Barta's bound for the XY model on a 17-site fragment of the triangular lattice

For 17 spins 1/2, H = Σ (−SᵢˣSⱼˣ − SᵢʸSⱼʸ) over 28 bonds: 1–2, 1–4, 2–4, 3–5, 3–6, 4–7, 5–6, 5–8, 6–7, 6–8, 6–9, 7–9, 7–10, 8–9, 8–11, 8–12, 9–10, 9–12, 9–13, 10–13, 11–12, 11–14, 12–13, 12–14, 13–15, 15–16, 15–17, 16–17. Bound the lowest energy E with total Sᶻ = 1/2, and the step from E to the lowest energy with Sᶻ = 3/2.

Bounds are rounded outwards (lower ones down, upper ones up) unless marked “about”, and the stars' minima are rounded down. Errors and the step's range come from the printed bounds.

Every exchange element is −1/2, though the graph has odd loops, so E ≥ min Hψ/ψ for any ψ > 0 on the 24,310 configurations with 8 spins down. If a counts antiparallel bonds, ψ = 1 has Hψ/ψ = −0.5a. As a is at most 21 and averages 28×2×8×9/(17×16) = 252/17, −10.5 ≤ E ≤ −7.411.

Take ψ = tᵃ with t = 1.1. Exchanging an antiparallel bond's spins adds −½t^(the change in a) to the diagonal energy. The worst configuration at each a:
a | configurations | down spins of the worst | Hψ/ψ
21 | 13 | {1,3,7,8,9,13,14,16} | −½(2 + 9t⁻¹ + 2t⁻² + 6t⁻³ + 2t⁻⁴) ≥ −8.855
20 | 187 | {1,5,6,7,11,12,13,16} | −½(2 + 12t⁻¹ + 6t⁻²) ≥ −8.934
19 | 849 | {1,3,6,7,11,12,13,16} | −½(t + 6 + 10t⁻¹ + 2t⁻²) ≥ −8.922
18 | 2048 | {1,5,6,7,11,13,14,15} | −½(4t + 7 + 7t⁻¹) ≥ −8.882
17 | 3273 | {1,3,4,8,9,12,13,16} | −½(t³ + 2t² + 5t + 5 + 4t⁻¹) ≥ −8.944
16 | 3911 | {1,4,5,8,9,12,13,16} | −½(t³ + 4t² + 6t + 3 + 2t⁻¹) ≥ −8.795
15 | 3908 | {1,2,6,8,9,12,13,16} | −½(t⁴ + 2t³ + 3t² + 6t + 2 + t⁻¹) ≥ −8.633
14 | 3373 | {1,2,6,8,9,12,13,15} | −½(t⁴ + 3t³ + 3t² + 6t + 1) ≥ −8.344
13 | 2563 | {1,2,3,5,10,13,14,15} | −½(2t⁴ + 4t³ + t² + 6t) ≥ −8.032
12 | 1893 | {1,3,4,11…15} | −½(t⁵ + 3t⁴ + 3t³ + 3t + 1 + t⁻¹) ≥ −7.603
11 | 1150 | {1,2,3,11…15} | −½(t⁵ + 3t⁴ + 2t³ + 5t) ≥ −7.083
10 | 636 | {1,2,8…13} | −½(2t⁵ + 3t⁴ + 2t³ + 3t) ≥ −6.788
9 | 299 | {1,4,7,9,10,12,13,14} | −½(4t⁵ + t⁴ + t² + 2t + 1) ≥ −6.159
8 | 130 | {1,2,4,11…15} | −½(2t⁵ + 3t⁴ + t³ + 2t) ≥ −5.573
7 | 60 | {1,2,4,5,8,11,12,14} | −½(4t⁵ + t⁴ + t² + t) ≥ −5.109
6 | 12 | {3,5…10,13} | −½(2t⁵ + t⁴ + t³ + t² + t) ≥ −4.164
5 | 5 | {1…5,15,16,17} | −½(2t⁵ + t⁴ + t³ + t²) ≥ −3.614
So E ≥ −8.944. Raising t worsens the row a = 17, and lowering it a = 20. Numerically, those values of a hold 24% and 4.0% of the true state's weight.

For comparison, a star of d bonds with Sᶻ = m has its lowest level at −Δ/4 − ½√((d+1)²/4 + (Δ² − 1)m²) if |m| ≤ (d − 1)/2, where Δ = 0 is the zz coupling. Its polarized states, at Δd/4, lie higher. H is half the sum of the stars of 2, 3, 4, 5 and 6 bonds around every site, with the minima −½√(1.5² − 1×0.5²), −4/4, −½√(2.5² − 1×0.5²), −6/4 and −½√(3.5² − 1×0.5²), so E ≥ ½(−6×0.708 − 5×1 − 2×1.225 − 3×1.5 − 1.733) = −8.9655.

The eigenvector certifies −8.16398 ≤ E ≤ −8.16397. Barta's and Rayleigh's bounds, each optimized, with parameters counted after symmetry and errors relative to that upper end:
  tᵃ (1 parameter, 0.1 s): −8.941 (9.5%) and −7.935 (2.8%)
  a factor per bond and site (22 parameters, 0.6 s): −8.676 (6.3%) and −8.118 (0.56%)
  + pairs at distance 2 (39 parameters, 1 s): −8.348 (2.3%) and −8.1582 (0.071%)
  + all pairs (57 parameters, 3 s): −8.276 (1.4%) and −8.1616 (0.029%)
Rayleigh's best t is about 1.212, and at its unrounded value Barta's bound is about −10.1.

With 7 spins down, such functions give [−8.135, −7.9989]. So by them alone the step lies between −8.135 + 8.1616 = 0.0266 and −7.9989 + 8.276 = 0.2771. That sector's eigenvector certifies [−8.00130, −8.00129], and the two eigenvectors narrow the difference to [0.16267, 0.16269].